H₆⁵⁺ as a pentagonal pyramid: a lower bound from the local energy, built term by term

An electron moves around these fixed nuclei, with positions (x, y, z) in bohr:
  1: charge 1 at (0, 0, 0.367)
  2: charge 1 at (0.681, 0, −0.073)
  3: charge 1 at (0.21, 0.647, −0.073)
  4: charge 1 at (−0.551, 0.4, −0.073)
  5: charge 1 at (−0.551, −0.4, −0.073)
  6: charge 1 at (0.21, −0.647, −0.073)
E is the ground-state energy. In atomic units, without the constant repulsion between the nuclei, H = −∇²/2 + V, where V is the sum over the nuclei of −(charge)/(distance from the nucleus). Write Δ for ∇².
A variational calculation with many Gaussians gives E ≈ −6.2418 (computed). The task is to prove a lower bound without a basis set.

Terms that are alike share a coefficient, and are written as sums:
  Σ is over all the nuclei
  Σ_A is over nucleus 1
  Σ_B is over nuclei 2, 3, 4, 5 and 6
  Σ_K is over the pairs (1, 2), (1, 3), (1, 4), (1, 5) and (1, 6), 0.81 apart
  Σ_L is over the pairs (2, 3), (2, 6), (3, 4), (4, 5) and (5, 6), 0.80 apart
  Σ_T is over the triples (1, 2, 3), (1, 2, 6), (1, 3, 4), (1, 4, 5) and (1, 5, 6)
Inside a sum, a, b and d are the electron's distances from the first, second and third nucleus. So |∇a| = 1 and Δa = 2/a, and c = ∇a·∇b is the cosine of the angle between the directions to the two nuclei. Also r² = x² + y² + z².

The local energy of φ = exp(−S) is
  W = Hφ/φ = V + ΔS/2 − |∇S|²/2.
For any state ψ, integration by parts gives ⟨ψ|H − W|ψ⟩ = ∫|∇ψ − ψ∇φ/φ|²/2 ≥ 0, so E ≥ inf W (Barta's inequality). Here S must be finite inside the region. It may have cusps, but no kink across a surface, which would add a delta function to W. W is concave in the coefficients of S, so optimizing them is a convex problem with one constraint for each configuration, and only a few constraints are active. Adding a multiple of f to S changes W at the rate Δf/2 − ∇S·∇f. It can raise the best bound by at most its coefficient times the sum of these rates, weighted by the active constraints' Lagrange multipliers. Limits are for ε → 0⁺. Where W diverges, the constraint is that its leading coefficient is not negative, and the rates are those of that coefficient. The rates use the printed coefficients. Multipliers and optimized values are only computed. The multipliers add up to 1, apart from those where W diverges, and negligible ones are left out. “Proved” means that W ≥ the bound was verified for all configurations by interval arithmetic on boxes, with 1/r as a coordinate far away, and with each pole bounded through its coefficient. Proved bounds are rounded down, and the gaps and their percentages come from the bounds and E as printed.

Start with S = α Σ_A(a) + β Σ_B(a), a product of orbitals on all the nuclei. W's poles at the nuclei must not be negative, so α ≥ 1 and β ≥ 1. But far away all the ∇a are parallel, so |∇S|² tends to at least 36, and the best bound is only −18. S needs each cusp only near its own nucleus.

Each new term comes from a scan of simple ones, with additive constants sized from the variational calculation. Every candidate in turn is added, with all the coefficients roughly optimized, and one is picked by how close its bound comes to the computed E, with a penalty for a long formula. The other candidates shown are sampled afterwards, favouring those that gain, but leaving out any that beat it or nearly tie. Pairs of the candidates shown are tried too, though some may be skipped. A pair is kept only if it looks clearly better than those tried that include the term picked and have no tiny coefficient. The search also tries dropping a term that it added earlier, or changing any additive constant in it. These tries are reported only when they are adopted.

Round 1. About 130 candidates are tried for a term γf, including these:
  f = 1/Σ(a), for which, with m for the sum, ∇m = Σ((1)∇a), Δm = Σ(2/a) and Δf = 2|∇m|²/m³ − Δm/m².
  f = Σ_B(ln(0.5 + a)), Δf = Σ_B(2/(a(0.5 + a)) − 1/(0.5 + a)²).
  f = ln(Σ(exp(−2a))), for which, with m for the sum, ∇m = Σ((−2 exp(−2a))∇a), Δm = Σ((4 − 4/a) exp(−2a)) and Δf = Δm/m − |∇m|²/m².
  f = ln(1 + r²), Δf = 6/(1 + r²) − 4r²/(1 + r²)².
  f = Σ_L((a − b)⁴), Δf = Σ_L(8(a − b)³/a − 8(a − b)³/b + 24(1 − c)(a − b)²).
With all the coefficients optimized again:
  f | best γ | bound
  1/Σ(a) | −4.2 | −13.24
  Σ_B(ln(0.5 + a)) | 1.1 | −7.70
  ln(Σ(exp(−2a))) | −0.71 | −6.39
  ln(1 + r²) | no gain (meaning under about 1% of what is left to gain)
  Σ_L((a − b)⁴) | −0.23 | −8.25
Keep ln(Σ(exp(−2a))), so that S = α Σ_A(a) + β Σ_B(a) + γ ln(Σ(exp(−2a))).
With γ = −0.71, β = 0.23 and α = 0.37, E ≥ −6.395 is proved, which leaves a gap of 0.15 to the computed E.
At the optimum, the active constraints are:
  (1) (−0.23, 0.71, −0.06), 0.44 from nucleus 3: multiplier 0.53
  (2) (−0.1, 0.4, 0.4), 0.41 from nucleus 1: multiplier 0.43
  (3) (0.26, 0.8, −0.1), 0.16 from nucleus 3: multiplier 0.04

Round 2. About 110 candidates are tried for a term δf, including these:
  f = Σ_K(ab/(a + b)), Δf = Σ_K(2a/(b(a + b)) + 2b/(a(a + b)) + 2c/(a + b) − 2a(2 + c)/(a + b)² − 2b(2 + c)/(a + b)² + 4ab(1 + c)/(a + b)³).
  f = z/(1 + r²)², Δf = 24r²z/(1 + r²)⁴ − 20z/(1 + r²)³.
  f = ln(Σ(1/(1 + a))), for which, with m for the sum, ∇m = Σ((−1/(1 + a)²)∇a), Δm = Σ(2/(1 + a)³ − 2/(a(1 + a)²)) and Δf = Δm/m − |∇m|²/m².
  f = Σ_K(ln(0.5 + (a − b)²)), Δf = Σ_K(4(a − b)/(a(0.5 + (a − b)²)) − 4(a − b)/(b(0.5 + (a − b)²)) + 4(1 − c)/(0.5 + (a − b)²) + 8(a − b)²(c − 1)/(0.5 + (a − b)²)²).
  f = Σ_B(√(1 + a²)), Δf = Σ_B(3/√(1 + a²) − a²/((1 + a²)√(1 + a²))).
Two more from the sample are left out, because their weighted sums of rates are unreliable.
With all the coefficients optimized again:
  f | rates at (1), (2), (3) | weighted sum | best δ | bound
  Σ_K(ab/(a + b)) | −0.91, 0.61, −0.91 | −0.26 | −0.024 | −6.390
  z/(1 + r²)² | 0.092, −1.2, 0.079 | −0.46 | −0.012 | −6.389
  ln(Σ(1/(1 + a))) | 0.084, 0.058, −0.14 | 0.064 | 1.0 | −6.341
  Σ_K(ln(0.5 + (a − b)²)) | −2.8, 0.40, −5.0 | −1.5 | no gain
  Σ_B(√(1 + a²)) | 0.077, 0.67, −2.3 | 0.24 | 0.20 | −6.346
Keep ln(Σ(1/(1 + a))), so that S = α Σ_A(a) + β Σ_B(a) + γ ln(Σ(exp(−2a))) + δ ln(Σ(1/(1 + a))).
With δ = 1, γ = −0.88, β = 0.279 and α = 0.4, E ≥ −6.345 is proved, which leaves a gap of 0.10.
At the optimum, the active constraints are:
  (1) (−0.15, 0.46, 0.35), 0.48 from nucleus 1: multiplier 0.52
  (2) (−0.23, 0.7, −0.04), 0.44 from nuclei 3 and 4: multiplier 0.46
  (3) (−0.8/ε, 0.5/ε, −0.1/ε), far away: multiplier 0.02
  (4) (0.21 + ε, 0.647, −0.073), on nucleus 3: εW → β − 1.14γ − 0.283δ − 1 (to three digits), multiplier 0.25

Round 3. About 100 candidates are tried for a term ηf, including these:
  f = ln(Σ(1/(0.3 + a))), for which, with m for the sum, ∇m = Σ((−1/(0.3 + a)²)∇a), Δm = Σ(2/(0.3 + a)³ − 2/(a(0.3 + a)²)) and Δf = Δm/m − |∇m|²/m².
  f = Σ_K(ab/(a + b)).
  f = Σ_L((a − b)⁴).
  f = Σ_B(a²/(2 + a)), Δf = Σ_B(6/(2 + a) − 6a/(2 + a)² + 2a²/(2 + a)³).
  f = Σ_K(ln(1 + ab)), Δf = Σ_K(2a/(b(1 + ab)) + 2b/(a(1 + ab)) + 2c/(1 + ab) − a²/(1 + ab)² − b²/(1 + ab)² − 2abc/(1 + ab)²).
One more from the sample is left out, because its weighted sum of rates is unreliable.
With all the coefficients optimized again:
  f | rates at (1), (2), (3), (4) | weighted sum | best η | bound
  ln(Σ(1/(0.3 + a))) | 0.415, 0.329, 0, −1.52 | −0.013 | no gain
  Σ_K(ab/(a + b)) | 0.020, −0.85, −8.9, 1.0 | −0.31 | −0.0086 | −6.338
  Σ_L((a − b)⁴) | 0.84, −4.3, 0, −4.1 | −2.6 | −0.018 | −6.306
  Σ_B(a²/(2 + a)) | 0.51, 0.12, −18, 0 | −0.040 | no gain
  Σ_K(ln(1 + ab)) | 1.7, −1.3, 0, 0.81 | 0.49 | 0.030 | −6.329
Keep Σ_L((a − b)⁴), so that S = α Σ_A(a) + β Σ_B(a) + γ ln(Σ(exp(−2a))) + δ ln(Σ(1/(1 + a))) + η Σ_L((a − b)⁴).
With η = −0.02, δ = 1.03, γ = −0.814, β = 0.293 and α = 0.456, E ≥ −6.308 is proved, which leaves a gap of 0.066.
At the optimum, the active constraints are:
  (1) (0.16, 0.48, 0.38), 0.49 from nucleus 3: multiplier 0.54
  (2) (−0.62, 0, −0.22), 0.43 from nuclei 4 and 5: multiplier 0.4
  (3) (0.24, 0.75, −0.18), 0.15 from nucleus 3: multiplier 0.04
  (4) (0.4/ε, 0.9/ε, −0.1/ε), far away: multiplier 0.02
  (5) (ε, 0, 0.367), on nucleus 1: εW → α − 1.01γ − 0.266δ − 1 (to three digits), multiplier 0.13

Round 4. About 100 candidates are tried for a term ζf, including these:
  f = Σ_T(1/(a + b + d)).
  f = Σ_A(√(1 + a²)), Δf = Σ_A(3/√(1 + a²) − a²/((1 + a²)√(1 + a²))).
  f = ln(0.1 + r²), Δf = 6/(0.1 + r²) − 4r²/(0.1 + r²)².
  f = Σ_B(√(1 + a²)).
  f = 1/Σ(a).
  f = Σ_T(ln(a + b + d)).
With all the coefficients optimized again:
  f | rates at (1), (2), (3), (4), (5) | weighted sum | best ζ | bound
  Σ_T(1/(a + b + d)) | 1.6, 1.1, 2.3, 0, −1.9 | 1.1 | 0.019 | −6.288
  Σ_A(√(1 + a²)) | 0.58, −0.17, −0.83, −3.5, 0 | 0.14 | 0.024 | −6.305
  ln(0.1 + r²) | −2.1, −1.7, −3.6, 0, 0 | −2.0 | −0.0055 | −6.295
  Σ_B(√(1 + a²)) | 0.17, 1.4, −1.4, −18, 0 | 0.24 | 0.095 | −6.302
  1/Σ(a) | 0.13, 0.069, 0.18, 0, −0.061 | 0.097 | 0.31 | −6.279
  Σ_T(ln(a + b + d)) | −1.5, −1.2, −4.0, 0, 3.1 | −1.0 | −0.019 | −6.292
Keep 1/Σ(a), so that S = α Σ_A(a) + β Σ_B(a) + γ ln(Σ(exp(−2a))) + δ ln(Σ(1/(1 + a))) + η Σ_L((a − b)⁴) + ζ/Σ(a).
With ζ = 0.3, η = −0.015, δ = 0.9, γ = −0.806, β = 0.2968 and α = 0.448, E ≥ −6.28 is proved, which leaves a gap of 0.038.
At the optimum, the active constraints are:
  (1) (−0.16, 0.49, 0.35), 0.52 from nucleus 1: multiplier 0.34
  (2) (−0.11, 0.34, 0.02), 0.45 from nuclei 3 and 4: multiplier 0.32
  (3) (0.29, 0.88, −0.19), 0.27 from nucleus 3: multiplier 0.31
  (4) (0.4/ε, 0.9/ε, −0.1/ε), far away: multiplier 0.03
  (5) (ε, 0, 0.367), on nucleus 1: εW → α − 1.01γ − 0.266δ − 0.0609ζ − 1 (to three digits), multiplier 0.043

Round 5. About 90 candidates are tried for a term κf, including these:
  f = Σ_K(b/(2 + a)), Δf = Σ_K(2/(b(2 + a)) − 2b/(a(2 + a)²) − 2c/(2 + a)² + 2b/(2 + a)³).
  f = Σ_L(ab/(a + b)), Δf = Σ_L(2a/(b(a + b)) + 2b/(a(a + b)) + 2c/(a + b) − 2a(2 + c)/(a + b)² − 2b(2 + c)/(a + b)² + 4ab(1 + c)/(a + b)³).
  f = Σ_K(ln(a² + b²)), Δf = Σ_K(12/(a² + b²) − 4a²/(a² + b²)² − 4b²/(a² + b²)² − 8abc/(a² + b²)²).
  f = ln(Σ(1/(1 + a²))), for which, with m for the sum, ∇m = Σ((−2a/(1 + a²)²)∇a), Δm = Σ(8a²/(1 + a²)³ − 6/(1 + a²)²) and Δf = Δm/m − |∇m|²/m².
  f = Σ_B(1/(1 + a²)), Δf = Σ_B(8a²/(1 + a²)³ − 6/(1 + a²)²).
With all the coefficients optimized again:
  f | rates at (1), (2), (3), (4), (5) | weighted sum | best κ | bound
  Σ_K(b/(2 + a)) | −0.51, 2.0, −0.85, 0, −1.0 | 0.16 | 0.014 | −6.278
  Σ_L(ab/(a + b)) | −0.45, 2.5, −2.0, −8.9, 0 | −0.24 | −0.020 | −6.276
  Σ_K(ln(a² + b²)) | 1.4, 24, −16, 0, 0 | 3.2 | 0.00099 | −6.277
  ln(Σ(1/(1 + a²))) | −0.16, −1.2, 0.68, 0, 0 | −0.23 | −0.041 | −6.272
  Σ_B(1/(1 + a²)) | 0.43, −3.7, 1.8, 0, 0 | −0.48 | −0.021 | −6.273
Keep ln(Σ(1/(1 + a²))), so that S = α Σ_A(a) + β Σ_B(a) + γ ln(Σ(exp(−2a))) + δ ln(Σ(1/(1 + a))) + η Σ_L((a − b)⁴) + ζ/Σ(a) + κ ln(Σ(1/(1 + a²))).
With κ = −0.04, ζ = 0.3, η = −0.015, δ = 0.94, γ = −0.813, β = 0.292 and α = 0.452, E ≥ −6.274 is proved, which leaves a gap of 0.032.
At the optimum, the active constraints are:
  (1) (−0.2, 0.6, 0.6), 0.67 from nucleus 1: multiplier 0.428
  (2) (−0.13, 0.39, −0.06), 0.42 from nucleus 4: multiplier 0.4
  (3) (0.26, 0.81, −0.17), 0.20 from nucleus 3: multiplier 0.13
  (4) (−0.6, 0, −0.2), 0.42 from nuclei 4 and 5: multiplier 0.04
  (5) (0.4/ε, 0.9/ε, −0.1/ε), far away: multiplier 0.002
  (6) (ε, 0, 0.367), on nucleus 1: εW → α − 1.01γ − 0.266δ − 0.0609ζ − 1 (to three digits), multiplier 0.24

Round 6. About 90 candidates are tried for a term νf, including these:
  f = Σ_A(a²/(0.2 + a)), Δf = Σ_A(6/(0.2 + a) − 6a/(0.2 + a)² + 2a²/(0.2 + a)³).
  f = Σ_A(ln(0.1 + a²)), Δf = Σ_A(6/(0.1 + a²) − 4a²/(0.1 + a²)²).
  f = Σ_K(ab/(a + b)).
  f = Σ_K(a/(2 + b)), Δf = Σ_K(2/(a(2 + b)) − 2a/(b(2 + b)²) − 2c/(2 + b)² + 2a/(2 + b)³).
  f = Σ_B(1/(0.5 + a²)), Δf = Σ_B(8a²/(0.5 + a²)³ − 6/(0.5 + a²)²).
  f = Σ_K(1/(0.1 + ab)), Δf = Σ_K(−2a/(b(0.1 + ab)²) − 2b/(a(0.1 + ab)²) − 2c/(0.1 + ab)² + 2a²/(0.1 + ab)³ + 2b²/(0.1 + ab)³ + 4abc/(0.1 + ab)³).
With all the coefficients optimized again:
  f | rates at (1), (2), (3), (4), (5), (6) | weighted sum | best ν | bound
  Σ_A(a²/(0.2 + a)) | −0.62, 0.79, −1.5, −0.42, −3.5, 0 | −0.17 | −0.024 | −6.271
  Σ_A(ln(0.1 + a²)) | −2.9, 0.76, −3.6, −2.0, 0, 0 | −1.5 | −0.0077 | −6.264
  Σ_K(ab/(a + b)) | −2.7, 1.3, −1.8, −0.073, −8.8, 5.0 | 0.31 | no gain
  Σ_K(a/(2 + b)) | −1.05, 0.841, −3.08, −1.40, 0, 1.78 | −0.14 | −0.033 | −6.270
  Σ_B(1/(0.5 + a²)) | 6.5, −8.2, −0.46, −4.1, 0, 0 | −0.72 | −0.0025 | −6.271
  Σ_K(1/(0.1 + ab)) | 29, 0.88, 33, 16, 0, −410 | −81 | −0.000089 | −6.270
Keep Σ_A(ln(0.1 + a²)), so that S = α Σ_A(a) + β Σ_B(a) + γ ln(Σ(exp(−2a))) + δ ln(Σ(1/(1 + a))) + η Σ_L((a − b)⁴) + ζ/Σ(a) + κ ln(Σ(1/(1 + a²))) + ν Σ_A(ln(0.1 + a²)).
With ν = −0.008, κ = −0.09, ζ = 0.26, η = −0.018, δ = 0.92, γ = −0.804, β = 0.2843 and α = 0.459, E ≥ −6.266 is proved, which leaves a gap of 0.024.

So far, S = 0.459 Σ_A(a) + 0.2843 Σ_B(a) − 0.804 ln(Σ(exp(−2a))) + 0.92 ln(Σ(1/(1 + a))) − 0.018 Σ_L((a − b)⁴) + 0.26/Σ(a) − 0.09 ln(Σ(1/(1 + a²))) − 0.008 Σ_A(ln(0.1 + a²))
gives E ≥ −6.266. The gap is 0.39% of the binding energy, −E.

The search went further. Those steps are left out, as each gained little or was not proved, but they did lead to a better bound. The best one proved is E ≥ −6.2621, which leaves a gap of 0.020, and comes from
  S = 0.4565 Σ_A(a) + 0.2851 Σ_B(a) − 0.8132 ln(Σ(exp(−2a))) + 0.94 ln(Σ(1/(1 + a))) − 0.016 Σ_L((a − b)⁴) + 0.32/Σ(a) − 0.07 ln(Σ(1/(1 + a²))) − 0.009 Σ_A(ln(0.1 + a²)) + 0.002 Σ_T(ln(a² + b² + d²)).